Anticommuting sets for six Pauli strings on three qubits

Each site has a spin ½ with Pauli matrices X, Y, Z, and a string is a product of these. Enclose the lowest eigenvalue E₀ of
  (a) H = −2X₃ − 2X₁X₂ − Z₁X₂ + 2X₁Z₂ + 2Y₁X₃ − Y₂Y₃
  (b) H = −X₃ + X₁X₂ − Z₁X₂ + X₁Z₂ − Y₁X₃ − Y₂Y₃
  (c) H = −3X₃ − X₁X₂ − 3Z₁X₂ − 2X₁Z₂ + 3Y₁X₃ − Y₂Y₃

Bounds are rounded outwards (lower ones down, upper ones up). Percentages come from the rounded numbers as printed.

(a) Giving each term its own lowest eigenvalue, E₀ ≥ −10. These terms anticommute:
  X₃ with Y₂Y₃
  X₁X₂ with Z₁X₂, X₁Z₂, Y₁X₃, Y₂Y₃
  Z₁X₂ with Y₁X₃, Y₂Y₃
  X₁Z₂ with Y₁X₃, Y₂Y₃
  Y₁X₃ with Y₂Y₃
A sum Σ aP of mutually anticommuting strings squares to Σ a², so it is at least −√(Σ a²). Splitting the terms into such groups,
  −2X₁X₂ + 2X₁Z₂ + 2Y₁X₃ − Y₂Y₃ ≥ −√(4 + 4 + 4 + 1) = −√13
  −Z₁X₂ − 2X₃ ≥ −3 (term by term)
and E₀ ≥ −3 − √13 ≥ −6.6056.

Putting a = ⟨P⟩ gives Σ⟨P⟩² ≤ 1 on any such set. These inequalities can be added with weights, even where the sets overlap. The weighted sets
  2 × {X₁X₂, Z₁X₂, Y₁X₃, Y₂Y₃}
  4 × {X₁X₂, X₁Z₂, Y₁X₃, Y₂Y₃}
  3 × {X₃, Y₂Y₃}
add up to 3⟨X₃⟩² + 6⟨X₁X₂⟩² + 2⟨Z₁X₂⟩² + 4⟨X₁Z₂⟩² + 6⟨Y₁X₃⟩² + 9⟨Y₂Y₃⟩² ≤ 9. By Cauchy–Schwarz, with each squared coupling divided by its coefficient in that sum,
  ⟨H⟩² ≤ 9·(4/3 + 4/6 + 1/2 + 4/4 + 4/6 + 1/9) = 77/2,
so E₀ ≥ −√154/2 ≥ −6.2049.

For an upper bound, take the state (unnormalized, with Z = 1 on ↑):
  6|↑↑↑⟩ + 7|↑↑↓⟩ + (4 + 2i)|↑↓↑⟩ + (3 + 2i)|↑↓↓⟩ + (−4 − 2i)|↓↑↑⟩ + (−3 − 2i)|↓↑↓⟩ + 6|↓↓↑⟩ + 7|↓↓↓⟩ on sites 1, 2 and 3, with ⟨X₃⟩ = 58/59, ⟨X₁X₂⟩ = 26/59, ⟨X₁Z₂⟩ = −45/59, ⟨Y₁X₃⟩ = −26/59, ⟨Z₁X₂⟩ = 45/59, ⟨Y₂Y₃⟩ = 10/59
This gives ⟨H⟩ = −2·(58/59) − 2·(26/59) − 45/59 + 2·(−45/59) + 2·(−26/59) − 10/59 = −365/59 ≤ −6.1864.

Hence −6.2049 ≤ E₀ ≤ −6.1864, a gap of 0.30% of the trial energy's depth below the spectrum's mean (at 0). Numerically (uncertified) E₀ ≈ −6.2042, so the upper bound has 96% of the slack.

(b) Term by term, E₀ ≥ −6. Grouping the terms,
  X₁X₂ − Z₁X₂ − Y₁X₃ − Y₂Y₃ ≥ −√(1 + 1 + 1 + 1) = −2
  X₁Z₂ − X₃ ≥ −2 (term by term)
and E₀ ≥ −4.

The weighted sets
  5 × {X₁X₂, Z₁X₂, Y₁X₃, Y₂Y₃}
  5 × {X₁X₂, X₁Z₂, Y₁X₃, Y₂Y₃}
  4 × {X₃, Y₂Y₃}
add up to 4⟨X₃⟩² + 10⟨X₁X₂⟩² + 5⟨Z₁X₂⟩² + 5⟨X₁Z₂⟩² + 10⟨Y₁X₃⟩² + 14⟨Y₂Y₃⟩² ≤ 14. By Cauchy–Schwarz,
  ⟨H⟩² ≤ 14·(1/4 + 1/10 + 1/5 + 1/5 + 1/10 + 1/14) = 129/10,
so E₀ ≥ −3.5917.

For an upper bound, take the state:
  (3 + 2i)|↑↑↑⟩ + (5 + 2i)|↑↑↓⟩ + 7|↑↓↑⟩ + 6|↑↓↓⟩ − 7|↓↑↑⟩ − 6|↓↑↓⟩ + (3 + 2i)|↓↓↑⟩ + (5 + 2i)|↓↓↓⟩ on sites 1, 2 and 3, with ⟨X₃⟩ = 122/127, ⟨X₁X₂⟩ = −43/127, ⟨X₁Z₂⟩ = −102/127, ⟨Y₁X₃⟩ = 52/127, ⟨Z₁X₂⟩ = 102/127, ⟨Y₂Y₃⟩ = 34/127
This gives ⟨H⟩ = −122/127 − 43/127 − 102/127 − 102/127 − 52/127 − 34/127 = −455/127 ≤ −3.5826.

Hence −3.5917 ≤ E₀ ≤ −3.5826, a gap of 0.25% of the trial energy's depth below the spectrum's mean (at 0). Numerically E₀ ≈ −3.59151, so the upper bound has 98% of the slack.

(c) Term by term, E₀ ≥ −13. Grouping the terms,
  −X₁X₂ − 3Z₁X₂ + 3Y₁X₃ − Y₂Y₃ ≥ −√(1 + 9 + 9 + 1) = −2√5
  −2X₁Z₂ − 3X₃ ≥ −5 (term by term)
and E₀ ≥ −5 − 2√5 ≥ −9.4722.

The weighted sets
  6 × {X₁X₂, Z₁X₂, Y₁X₃, Y₂Y₃}
  4 × {X₁X₂, X₁Z₂, Y₁X₃, Y₂Y₃}
  5 × {X₃, Y₂Y₃}
add up to 5⟨X₃⟩² + 10⟨X₁X₂⟩² + 6⟨Z₁X₂⟩² + 4⟨X₁Z₂⟩² + 10⟨Y₁X₃⟩² + 15⟨Y₂Y₃⟩² ≤ 15. By Cauchy–Schwarz,
  ⟨H⟩² ≤ 15·(9/5 + 1/10 + 9/6 + 4/4 + 9/10 + 1/15) = 161/2,
so E₀ ≥ −√322/2 ≥ −8.9722.

For an upper bound, take the state:
  (3 + 2i)|↑↑↑⟩ + (4 + 2i)|↑↑↓⟩ + 5|↑↓↑⟩ + 5|↑↓↓⟩ + 5|↓↑↑⟩ + 5|↓↑↓⟩ + (−3 − 2i)|↓↓↑⟩ + (−4 − 2i)|↓↓↓⟩ on sites 1, 2 and 3, with ⟨X₃⟩ = 82/83, ⟨X₁X₂⟩ = 17/83, ⟨X₁Z₂⟩ = ⟨Z₁X₂⟩ = 70/83, ⟨Y₁X₃⟩ = −40/83, ⟨Y₂Y₃⟩ = 10/83
This gives ⟨H⟩ = −3·(82/83) − 17/83 − 3·(70/83) − 2·(70/83) + 3·(−40/83) − 10/83 = −743/83 ≤ −8.9518.

Hence −8.9722 ≤ E₀ ≤ −8.9518, a gap of 0.23% of the trial energy's depth below the spectrum's mean (at 0). Numerically E₀ ≈ −8.9720, so the upper bound has over 99% of the slack.